Hydrogen in a hard sphere with a field gradient and a magnetic field

In atomic units and without spin, H = ½(p + A)² − 1/r + 9(2z² − x² − y²), with A = 4(−y, x, 0), in the continuum ball r < 1, with ψ = 0 at its wall. Enclose E, the lowest level with L_z = 0 and even parity in z. Levels are counted within that sector.

Bounds are rounded outwards (lower ones and floors down, upper ones up). Gaps come from the printed numbers.

Split off U = 9(2z² − x² − y²) + 8(x² + y²), which is at least −9 in the ball. The rest, including 4L_z, separates, and local energies bound its first levels:
level | orbital | at least | with U = −9
1 | 1s | 2.37 | −6.63
2 | 3d | 14.96 | 5.96
3 | 2s | 16.57 | 7.57
4 | 5g | 32.03 | 23.03

Try f = (1 − r)Y(0, 0), where Y(ℓ, m) are normalized spherical harmonics with Condon–Shortley signs.
  (2z² − x² − y²)Y(0, 0) = r²[(2√5/5)Y(2, 0)], and ⟨r²⟩ = 2/7.
  (x² + y²)Y(0, 0) = r²[(2/3)Y(0, 0) − (2√5/15)Y(2, 0)], and ⟨r²⟩ = 2/7.
With ⟨½p²⟩ = 5 and ⟨1/r⟩ = 5/2, E ≤ 5 − 2.5 + 32/21 ≤ 4.03, and the variance is 11.68. Temple's bound E ≥ ⟨H⟩ − variance/(ρ − ⟨H⟩) needs a floor ρ under level 2 but above ⟨H⟩, and 5.96 is one.

To raise it, replace U by sU − 9(1 − s), so that every level rises with s. A floor ρ for one level then stays valid at larger s. There, each negative root of (H − ρ)v = μ(H − ρ)²v in a basis gives a floor ρ + 1/μ for one of the levels below (Lehmann). With 56 polynomials, and each s chosen beforehand from their Ritz values:
s | floor used | new floors, from level 1 | seconds, given the matrices
1 | 23.03 for level 4 | 3.48, 16.62, 20.22 | 0.003
With ρ = 16.62 as the floor for level 2, the single function f gives about 4.024 − 11.68/12.60, so E ≥ 3.09. Four orthogonal functions, each normalized, do better:
function | row of H | row of H² | coefficient
(1 − r)Y(0, 0) | 4.024, 2.331, 1.955, 0 | 27.873, 73.518, 55.259, 23.533 | 30
(1 − r)(r − 1/2)Y(0, 0) | 2.331, 19.278, 2.068, 1.429 | 73.518, 534.590, 106.714, 138.162 | −3
r²(1 − r)Y(2, 0) | 1.955, 2.068, 21.058, 8.525 | 55.259, 106.714, 620.955, 1008.352 | −4
r²(1 − r)(r − 7/10)Y(2, 0) | 0, 1.429, 8.525, 50.397 | 23.533, 138.162, 1008.352, 4360.307 | 1
That mixture has ⟨H⟩ ≈ 3266.505/926 ≈ 3.528, ⟨H²⟩ ≈ 12774.525/926 ≈ 13.795 and variance 1.35, so 3.42 ≤ E ≤ 3.53.

Lehmann's lower bound is Temple's for the best mixture. Here it and Ritz's upper bound use polynomials in r, x, y and z that vanish at the wall, and Δ ≈ 13.1 is the distance to level 2.
degree | functions | Lehmann from 5.96 | Lehmann from 16.62 | Ritz | gap/Δ | seconds, given the matrices
1 | 1 | −2.1 | 3.09 | 4.03 | 0.072 | 0.003
2 | 2 | 1.9 | 3.37 | 3.68 | 0.024 | 0.003
3 | 4 | 2.84 | 3.437 | 3.516 | 0.0060 | 0.003
4 | 6 | 3.459 | 3.4848 | 3.4884 | 2.7e-4 | 0.003
5 | 9 | 3.470 | 3.4852 | 3.4868 | 1.2e-4 | 0.005
7 | 16 | 3.48621 | 3.486339 | 3.486359 | 1.5e-6 | 0.004
9 | 25 | 3.48635534 | 3.486355724 | 3.486355810 | 6.6e-9 | 0.004

The best function has ⟨2z² − x² − y²⟩ ≈ −0.0538 (f has 0) and ⟨x² + y²⟩ ≈ 0.177 (f has 0.190), and its largest weights are 0.9882 on Y(0, 0), 0.0117 on Y(2, 0), 5.4e-5 on Y(4, 0) and 1.2e-7 on Y(6, 0) (uncertified).

Scaling the applied fields:
factor | steps in s | level 2's floor before | after | lower | upper
0.1 | 0 | 14.06 | 14.06 | 2.3829 | 2.3830
0.3 | 1 | 12.26 | 15.39 | 2.4605 | 2.4606
0.7 | 1 | 8.66 | 15.88 | 2.8957 | 2.8958
1 | 1 | 5.96 | 16.62 | 3.4863 | 3.4864
1.3 | 2 | 3.26 | 17.77 | 4.2913 | 4.2914